Particular solutions in a convex hexagon

The vertices are A(0, 0), B(10, 3), C(10, 8), D(6, 10), E(4, 10) and F(2, 9), anticlockwise. Enclose the lowest eigenvalues of the continuum −∇² with hard walls.

Bounds are rounded outwards (lower ones down, upper ones up), and the relative error ε is rounded up.

In polar coordinates about a corner, with θ = 0 on the next side and continuous across the polygon, write [ν] = J_ν(0.539r) sin νθ. If ν is a multiple of 180°/angle, this vanishes on both adjacent sides. The sum u of the terms below solves −∇²u = 0.539²u exactly, and is fitted to be small on the walls. Every fit starts from an accurate finite-element estimate of the level.

corner | angle | terms | r, θ at (5.5, 5.5) | value there
A | 60.77° | 0.17[2.962] | 7.778, 28.3° | 0.073666
B | 106.70° | 1.67[1.687] − 0.6[3.374] | 5.148, 60.9° | 0.877885
C | 116.57° | 2.17[1.544] − 0.27[3.088] + 1.54[4.633] | 5.148, 55.6° | 1.020509
D | 153.43° | −0.65[1.173] + 0.26[2.346] + 0.91[3.519] − 0.63[4.693] | 4.528, 83.7° | −0.477002
E | 153.43° | −1.27[1.173] + 0.36[2.346] + 2.17[3.519] | 4.743, 81.9° | −0.958770
F | 129.09° | 0.82[1.394] + 1.12[2.789] + 1.03[4.183] | 4.950, 57.5° | 0.460952

side | u at its midpoint, corner by corner | proved bound on its size along the side
AB | 0.2311 − 0.3250 − 0.5526 + 0.6591 = 0.0126 | 0.016
BC | 0.0055 + 0.0878 + 0.4549 − 0.5471 = 0.0011 | 0.0069
CD | −0.008 + 0.210 − 0.109 − 0.088 = 0.005 | 0.031
DE | 0.011 − 0.167 + 0.153 + 0.035 = 0.032 | 0.035
EF | 0.012 − 0.310 + 0.361 − 0.032 = 0.031 | 0.035
FA | 0.1728 − 0.8296 + 0.2352 + 0.4327 = 0.0111 | 0.019

On the disc of radius 3.65 about (5.5, 5.5), the angular mean of u is 0.9972 J₀(0.539r), whose square integrates to 0.9972²π×3.65²(J₀² + J₁²), with J₀ = 0.2428 and J₁ = 0.5786 at the rim. So ‖u‖ ≥ 4.04. Then ε = (wall maximum)√area/‖u‖ ≤ 0.035√69/4.04 ≤ 0.072, and Moler–Payne puts a level between 0.539²/(1 ± ε), in [0.271, 0.314]. It is λ₁, since finite elements prove λ₂ ≥ 0.661. Longer sums, with the wavenumber refitted, give:

terms | relative error ε | lower | upper | time
24 | 0.0018 | 0.2916 | 0.2927 | 0.3 s
32 | 0.00029 | 0.29206 | 0.29224 | 0.4 s
40 | 4.0×10⁻⁵ | 0.292137 | 0.292161 | 0.4 s
48 | 4.0×10⁻⁶ | 0.2921479 | 0.2921504 | 0.4 s

With one corner left out and all 40 terms placed at the others, ε is 0.013 without D (ν = 1.173), 0.0093 without F (ν = 1.394), 0.0077 without E (ν = 1.173), 0.0054 without C (ν = 1.544), 0.0035 without B (ν = 1.687) and 4.6×10⁻⁵ without A (ν = 2.962).

Higher levels are enclosed in the same way, and numbered by finite-element bounds on their neighbours.

level | the one before ≤ | the next ≥ | ε, 48 terms | enclosure
2 | 0.293 | 0.766 | 1.6×10⁻⁵ | 0.666966 to 0.666988
3 | 0.667 | 1.14 | 9.6×10⁻⁶ | 0.772882 to 0.772898
4 | 0.773 | 1.34 | 5.0×10⁻⁶ | 1.156366 to 1.156378